Concavity in a coupling for hard-core bosons on a graph of six sites and six bonds

The bonds ⟨ij⟩ are 1–2, 1–3, 2–4, 3–5, 4–5, 4–6. N bosons, at most one to a site, have H = Σ [V nᵢnⱼ − t(bᵢ†bⱼ + bⱼ†bᵢ)]. Bound the lowest eigenvalue E(V) over the whole range given, and at its midpoint the ground-state mean O of dH/dV, which is Σ nᵢnⱼ.
  (a) N = 2; t = 3 on 4–6, 2 on 1–2, 3–5 and 1 elsewhere; −6 ≤ V ≤ −2
  (b) N = 2; t = 2 on 1–3, 3 on 1–2, 3–5 and 1 elsewhere; −5 ≤ V ≤ −3
  (c) N = 2; t = 3; −1 ≤ V ≤ 5

Bounds are rounded outwards (lower ones down, upper ones up). Percentages come from the rounded numbers as printed.

(a) No off-diagonal element is positive, so by Perron–Frobenius some ground state is nonnegative and has every symmetry. Up to the site permutation (1 3)(2 5), the amplitudes (with their weights) are ψ₁ on 110000 (2), ψ₂ on 101000 (1), ψ₃ on 100100 (2), ψ₄ on 100010 (2), ψ₅ on 100001 (2), ψ₆ on 010100 (2), ψ₇ on 010010 (1), ψ₈ on 010001 (2), ψ₉ on 000101 (1). The weight w counts the configurations that share an amplitude. H is symmetric for the squared norm Σ wψ², and ⟨H⟩ = Σ wψ(Hψ)/Σ wψ². On the amplitudes, H acts as
  (Hψ)₁ = Vψ₁ − ψ₃ − ψ₄
  (Hψ)₂ = Vψ₂ − 4ψ₄
  (Hψ)₃ = −ψ₁ − ψ₃ − ψ₄ − 3ψ₅ − 2ψ₆
  (Hψ)₄ = −ψ₁ − 2ψ₂ − ψ₃ − 2ψ₇
  (Hψ)₅ = −3ψ₃ − ψ₅ − 2ψ₈
  (Hψ)₆ = −2ψ₃ + Vψ₆ − ψ₇ − 3ψ₈
  (Hψ)₇ = −4ψ₄ − 2ψ₆
  (Hψ)₈ = −2ψ₅ − 3ψ₆ − ψ₉
  (Hψ)₉ = −2ψ₈ + Vψ₉

For any positive ψ, the lowest level is a weighted average of the entry-by-entry ratios Hψ/ψ, as the overlap of ψ with that nonnegative ground state shows. So the least ratio is a lower bound (Barta). Barta's bound at the two ends:
  at V = −6, ψ = (16, 25, 26, 16, 17, 57, 21, 26, 20) gives Hψ = (−138, −214, −223, −134, −147, −493, −178, −225, −172) and E ≥ −225/26 ≥ −8.66
  at V = −2, ψ = (18, 26, 53, 30, 44, 59, 36, 43, 19) gives Hψ = (−119, −172, −351, −195, −289, −389, −238, −284, −124) and E ≥ −351/53 ≥ −6.63
A minimum of linear functions is concave, so in between E lies above the chord through these bounds: E ≥ −5.615 + 0.5075V.

The trial state (4, 6, 9, 5, 7, 14, 6, 8, 5) gives
  E ≤ [−112 − 120 − 1206 − 370 − 700 − 1344 − 288 − 976 − 80 + (32 + 36 + 392 + 25)V]/(32 + 36 + 162 + 50 + 98 + 392 + 36 + 128 + 25) = (−5196 + 485V)/959,
so −7.645 ≤ E(−4) ≤ −7.44. The midpoint's ground state is a trial state at both ends, so E(midpoint ± s) ≤ E(midpoint) ± sO. Thus (−6.63 + 7.44)/2 ≤ O ≤ (−7.44 + 8.66)/2, or 0.405 ≤ O ≤ 0.610. Numerically (uncertified) E(−4) ≈ −7.445 and O ≈ 0.508, so the range is 40% of |O|.

(b) Now
  (Hψ)₁ = Vψ₁ − ψ₃ − 2ψ₄
  (Hψ)₂ = Vψ₂ − 6ψ₄
  (Hψ)₃ = −ψ₁ − 2ψ₃ − ψ₄ − ψ₅ − 3ψ₆
  (Hψ)₄ = −2ψ₁ − 3ψ₂ − ψ₃ − 3ψ₇
  (Hψ)₅ = −ψ₃ − 2ψ₅ − 3ψ₈
  (Hψ)₆ = −3ψ₃ + Vψ₆ − ψ₇ − ψ₈
  (Hψ)₇ = −6ψ₄ − 2ψ₆
  (Hψ)₈ = −3ψ₅ − ψ₆ − ψ₉
  (Hψ)₉ = −2ψ₈ + Vψ₉

Barta's bound at the two ends:
  at V = −5, ψ = (15, 35, 13, 23, 4, 16, 19, 4, 3) gives Hψ = (−134, −313, −116, −205, −33, −142, −170, −31, −23) and E ≥ −170/19 ≥ −8.95
  at V = −3, ψ = (23, 53, 26, 44, 8, 26, 40, 7, 3) gives Hψ = (−183, −423, −205, −351, −63, −203, −316, −53, −23) and E ≥ −423/53 ≥ −7.99
The chord gives E ≥ −6.55 + 0.48V.

The trial state (4, 10, 4, 7, 1, 4, 6, 1, 0) gives
  E ≤ [−144 − 420 − 256 − 840 − 18 − 152 − 300 − 14 + (32 + 100 + 32)V]/(32 + 100 + 32 + 98 + 2 + 32 + 36 + 2) = (−2144 + 164V)/334,
so −8.470 ≤ E(−4) ≤ −8.38. The ends then give (−7.99 + 8.38) ≤ O ≤ (−8.38 + 8.95), or 0.390 ≤ O ≤ 0.570. Numerically E(−4) ≈ −8.392 and O ≈ 0.488, so the range is 37% of |O|.

(c) Now
  (Hψ)₁ = Vψ₁ − 3ψ₃ − 3ψ₄
  (Hψ)₂ = Vψ₂ − 6ψ₄
  (Hψ)₃ = −3ψ₁ − 3ψ₃ − 3ψ₄ − 3ψ₅ − 3ψ₆
  (Hψ)₄ = −3ψ₁ − 3ψ₂ − 3ψ₃ − 3ψ₇
  (Hψ)₅ = −3ψ₃ − 3ψ₅ − 3ψ₈
  (Hψ)₆ = −3ψ₃ + Vψ₆ − 3ψ₇ − 3ψ₈
  (Hψ)₇ = −6ψ₄ − 6ψ₆
  (Hψ)₈ = −3ψ₅ − 3ψ₆ − 3ψ₉
  (Hψ)₉ = −6ψ₈ + Vψ₉

Barta's bound at the two ends:
  at V = −1, ψ = (33, 30, 60, 48, 33, 42, 50, 26, 16) gives Hψ = (−357, −318, −648, −519, −357, −450, −540, −273, −172) and E ≥ −119/11 ≥ −10.82
  at V = 5, ψ = (14, 12, 38, 29, 24, 17, 29, 15, 7) gives Hψ = (−131, −114, −366, −279, −231, −161, −276, −144, −55) and E ≥ −183/19 ≥ −9.64
The chord gives E ≥ −10.624 + 0.196V, with its left end kept and its slope rounded down.

The trial state (7, 6, 15, 12, 9, 8, 12, 6, 3) gives
  E ≤ [−1134 − 432 − 4590 − 2880 − 1620 − 1584 − 1440 − 720 − 108 + (98 + 36 + 128 + 9)V]/(98 + 36 + 450 + 288 + 162 + 128 + 144 + 72 + 9) = (−14508 + 271V)/1387,
so −10.232 ≤ E(2) ≤ −10.06. The ends then give (−9.64 + 10.06)/3 ≤ O ≤ (−10.06 + 10.82)/3, or 0.140 ≤ O ≤ 0.254. Numerically E(2) ≈ −10.072 and O ≈ 0.194, so the range is 59% of |O|.